Cluster expansion of a lattice gas on the stuffed kagome lattice: how to share the energy among clusters

The infinite stuffed kagome lattice consists of the integer points (x, y), of type A where x and y are both even and B elsewhere, with metric R² = x² + xy + y². Each site has an occupation n = 0 or 1, and H = Σ V nᵢnⱼ + Σ W nᵢnⱼnₖ − Σ μ nᵢ, counting each pair once, with couplings labelled by symmetry class. W acts on every image of the equilateral triangle (0,0), (1,0), (0,1) (3/2 per site).

class | R² | example | pairs per site
1 | 1 | (0,0) to (1,0), A–B | 3/2
1′ | 1 | (1,0) to (0,1), B–B | 3/2
2′ | 3 | (−1,0) to (0,1), B–B | 3/2

Bound the ground-state energy per site, E₀, for (V₁, V₁′, V₂′, W, μ) = (4, 3, 1, 1, 17), (−8, 4, −1, 4, 5) and (12, 8, 1, −3, 9).

Lower bounds given as decimals are rounded down. Gaps come from the printed bounds.

With spatial averages θ = ⟨n⟩, P = ⟨nᵢnⱼ⟩ and T = ⟨nᵢnⱼnₖ⟩, the energy per site is E = (3/2)V₁P₁ + (3/2)V₁′P₁′ + (3/2)V₂′P₂′ + (3/2)WT − (1/4)μθ_A − (3/4)μθ_B. If a cluster's energy ε averages to E over its symmetry images, then E₀ ≥ min ε. Equal shares divide each coefficient by the number of such terms in the cluster. Optimized shares, from a linear program, move weight between terms that are congruent under the lattice's symmetries. Consistent marginals also allow differences of congruent products that are not in H, which average to zero too. Every bound is checked exactly on all states. The clusters need not be nested, and a site's letter also stands for its value.

sites | cluster | terms in θ_A, θ_B, P₁, P₁′, P₂′, T | states up to symmetry
7 | a (0,−1), b (1,−1), c (−1,0), d (0,0), e (1,0), f (−1,1), g (0,1) | 1, 6, 6, 6, 6, 6 | 26
9 | a (0,−1), b (1,−1), c (2,−1), d (−1,0), e (0,0), f (1,0), g (−1,1), k (0,1), l (1,1) | 1, 8, 6, 10, 7, 6 | 288
13 | a (1,−2), b (−1,−1), c (0,−1), d (1,−1), e (2,−1), f (−1,0), g (0,0), k (1,0), l (−2,1), m (−1,1), o (0,1), p (1,1), r (−1,2) | 1, 12, 6, 18, 12, 6 | 828

The 7-site cluster can be checked by hand. The table below lists its states up to symmetry, with their sums of the terms in θ_A, θ_B, P₁, P₁′, P₂′, T, and their energies.
For (4, 3, 1, 1, 17), equal shares for (θ_A, θ_B, P₁, P₁′, P₂′, T) are (−17/4, −17/8, 1, 3/4, 1/4, 1/4), which gives ε₁ ≥ −55/8.
For (−8, 4, −1, 4, 5), equal shares are (−5/4, −5/8, −2, 1, −1/4, 1), which gives ε₂ ≥ −79/8.
For (12, 8, 1, −3, 9), equal shares are (−9/4, −9/8, 3, 2, 1/4, −3/4), which gives ε₃ ≥ −21/8.

abcdefg | sums of its terms | 8ε₁ | 8ε₂ | 8ε₃
0000000 | 0, 0, 0, 0, 0, 0 | 0 | 0 | 0
0000001 | 0, 1, 0, 0, 0, 0 | −17 | −5 | −9
0000011 | 0, 2, 0, 1, 0, 0 | −28 | −2 | −2
0000110 | 0, 2, 0, 0, 1, 0 | −32 | −12 | −16
0000111 | 0, 3, 0, 2, 1, 0 | −37 | −1 | 7
0001000 | 1, 0, 0, 0, 0, 0 | −34 | −10 | −18
0001001 | 1, 1, 1, 0, 0, 0 | −43 | −31 | −3
0001011 | 1, 2, 2, 1, 0, 1 | −44 | −36 | 22
0001110 | 1, 2, 2, 0, 1, 0 | −50 | −54 | 14
0001111 | 1, 3, 3, 2, 1, 2 | −43 | −43 | 49
0010100 | 0, 2, 0, 0, 0, 0 | −34 | −10 | −18
0010101 | 0, 3, 0, 1, 1, 0 | −43 | −9 | −9
0010111 | 0, 4, 0, 3, 2, 0 | −46 | 0 | 16
0011100 | 1, 2, 2, 0, 0, 0 | −52 | −52 | 12
0011101 | 1, 3, 3, 1, 1, 1 | −51 | −59 | 39
0011111 | 1, 4, 4, 3, 2, 3 | −42 | −50 | 76
0110001 | 0, 3, 0, 0, 3, 0 | −45 | −21 | −21
0110011 | 0, 4, 0, 2, 3, 0 | −50 | −10 | 2
0110110 | 0, 4, 0, 2, 2, 0 | −52 | −8 | 0
0110111 | 0, 5, 0, 4, 4, 0 | −53 | −1 | 27
0111001 | 1, 3, 3, 0, 3, 0 | −55 | −79 | 33
0111011 | 1, 4, 4, 2, 3, 2 | −48 | −68 | 68
0111110 | 1, 4, 4, 2, 2, 2 | −50 | −66 | 66
0111111 | 1, 5, 5, 4, 4, 4 | −39 | −59 | 105
1110111 | 0, 6, 0, 6, 6, 0 | −54 | 6 | 54
1111111 | 1, 6, 6, 6, 6, 6 | −28 | −52 | 144

For (4, 3, 1, 1, 17), take vacancies only where x − y ≡ 0 mod 3 (12-site √3×√3 cell). Its moments (θ_A, θ_B, P₁, P₁′, P₂′, T) are (2/3, 2/3, 1/3, 1/3, 2/3, 0), so E₀ ≤ −41/6. The table gives a lowest state of each cluster under equal shares, and its lower bounds. Gaps, in brackets, are relative to the ordering energy (a uniformly random configuration’s energy minus this one’s), −85/16 + 41/6 = 73/48. Consistent marginals gain nothing over optimized shares on these clusters. An entry “same” repeats the bound to its left.

sites | lowest state | equal | optimized
7 | 0111001 | −55/8 (2.7%) | same
9 | 101010101 | −459/56 (90%) | −41/6
13 | 1100101010011 | −79/8 (200%) | −41/6

So E₀ = −41/6. On 9 sites equal shares pick 101010101, which, averaged over the cluster's symmetries, gives ⟨f⟩ = 0 but ⟨c⟩ = 1, although these are congruent.

For (−8, 4, −1, 4, 5), take vacancies only at (0,1), (3,1), (1,2), with periods (2,2), (−2,4) (12-site √3×√3 cell). Its moments are (1, 2/3, 2/3, 1/3, 2/3, 1/3), so E₀ ≤ −35/4. Gaps, in brackets, are relative to the ordering energy, −29/8 + 35/4 = 41/8. Consistent marginals gain nothing over optimized shares on these clusters.

sites | lowest state | equal | optimized
7 | 0111001 | −79/8 (22%) | same
9 | 010110010 | −9.300 (11%) | −35/4
13 | 1101111010111 | −147/16 (8.5%) | −35/4

So E₀ = −35/4. On 9 sites equal shares pick 010110010, which gives ⟨b⟩ = 1 but ⟨c⟩ = 0.

For (12, 8, 1, −3, 9), take particles only where x − y ≡ 0 mod 3 (12-site √3×√3 cell). Its moments are (1/3, 1/3, 0, 0, 1/3, 0), so E₀ ≤ −5/2. Gaps, in brackets, are relative to the ordering energy, 45/16 + 5/2 = 85/16. Consistent marginals gain nothing over optimized shares on these clusters.

sites | lowest state | equal | optimized
7 | 0110001 | −21/8 (2.4%) | same
9 | 001010001 | −417/112 (23%) | −5/2
13 | 1100101010011 | −39/8 (45%) | −5/2

So E₀ = −5/2.

The linear programs for the two largest clusters took 0.2 s on 9 sites and 0.2 s on 13 sites.